A two-dimensional donor near a hard hyperbolic hollow

Let r₁ and r₂ be the distances from z = −0.5 and z = 0.5 on the axis. An electron is kept to r₁ − r₂ > 0.8, with ψ = 0 on the boundary and H = −½∇² − 1/r₂, in effective atomic units. Enclose E, the lowest level that is even in y, in the continuum (y, z) plane.

Bounds are rounded outwards (lower ones down, upper ones up), as are the least and greatest ratios before they are added. Gaps come from the printed numbers.

Removing the wall gives E ≥ −2.

With ξ, η = (r₁ ± r₂) and ψ = f(ξ)g(η), 2r₁r₂(H − ε)ψ/ψ = α(ξ) + β(η), where
  αf = (1 − ξ²)f″ − ξf′ − (½εξ² + ξ)f,
  βg = (η² − 1)g″ + ηg′ + (½εη² − η)g.
For positive f and g that vanish at the wall, min α + min β ≥ 0 proves E ≥ ε, and max α + max β ≤ 0 proves E ≤ ε, since (H − ε)ψ/ψ then has one sign (Barta). Write ε = −p²/0.5. Put t = (ξ − 1)/(ξ + 1) in f and η = 1 − 0.2t in g, with derivatives in t from now on. The form f = e^(−pξ)(ξ + 1)^σ u(t), with σ = 0.5/p − 0.5, keeps α bounded. When a quotient's numerator and denominator are expanded in t^j(1 − t)^(n − j), it is a weighted mean of the ratios of their coefficients.

At p = 0.185:
  2738αu = −(2738t − 5476t² + 2738t³)u″ − (1369 + 4559.88t − 7955t²)u′ − (5153.26195 + 10269t)u,
  u = 3 + 17t + 4t²,
  α = (−38732.78585 − 228786.41315t − 52622.0878t² + 660t³)/[2738(3 + 17t + 4t²)],
  with ratios −38732.78585/8214 ≈ −4.7155, −344984.7707/71188 ≈ −4.8461, −626393.27165/128686 ≈ −4.8676, −319481.2868/65712 ≈ −4.8618.
  βg = −(10t − t²)g″ − (5 − t)g′ − (1.034225 − 0.21369t + 0.001369t²)g, and a finite β needs g″(1) = −(4/9)g′(1),
  g = (1 − t)(11 − 2t) = 11 − 13t + 2t²,
  β = (53.623525 − 3.58096t − 0.442439t² + 0.002738t³)/(11 − 2t),
  with ratios 53.623525/11 ≈ 4.8749, 157.289615/31 ≈ 5.0739, 153.266216/29 ≈ 5.2850, 49.602864/9 ≈ 5.5114.
Since −4.868 + 4.874 > 0, E ≥ −0.06845.

At p = 0.182:
  8281αu = −(8281t − 16562t² + 8281t³)u″ − (4140.5 + 14628.432t − 24797.5t²)u′ − (15804.308156 + 32515.5t)u,
  u = 1 + 7t + 2t²,
  α = (−44787.808156 − 295230.681092t − 77900.344312t² + 1035t³)/[8281(1 + 7t + 2t²)],
  with ratios −44787.808156/8281 ≈ −5.409, −429594.10556/82810 ≈ −5.188, −802725.130964/157339 ≈ −5.102, −416883.83356/82810 ≈ −5.034.
  βg = −(10t − t²)g″ − (5 − t)g′ − (1.033124 − 0.2132496t + 0.00132496t²)g,
  g = (1 − t)(67 − 14t + t²) = 67 − 81t + 15t² − t³,
  β = (335.780692 − 97.2485408t + 4.89260928t² + 0.23179904t³ − 0.00132496t⁴)/(67 − 14t + t²),
  with ratios 335.780692/67 ≈ 5.012, 1245.8742272/254 ≈ 4.905, 1727.83113888/361 ≈ 4.786, 1061.3941632/228 ≈ 4.655, 243.65523456/54 ≈ 4.512.
Since −5.03 + 5.02 < 0, E ≤ −0.06624.

Polynomials fitted to flatten α and β do better, and are checked exactly. Numerical solutions guide the fits and each ε. The ranges are taken at ε ≈ E, and gaps are relative to the free level's binding 2.
degree | range of α | range of β | lower | upper | relative gap | seconds
2 | 0.0019 | 0.64 | −0.0684 | −0.0611 | 0.0037 | 0.09
3 | 6.7e-5 | 0.0046 | −0.067442 | −0.067387 | 2.8e-5 | 0.1
4 | 4.8e-6 | 6.1e-5 | −0.06741629 | −0.06741552 | 3.9e-7 | 0.1
α and β approach the separation constants −4.953 and 4.953 (uncertified).

Scaling the wall and both foci together:
nucleus's z | lower | upper
0.35 | −0.0641 | −0.0640
0.45 | −0.0663 | −0.0662
0.5 | −0.0675 | −0.0674
0.7 | −0.0728 | −0.0727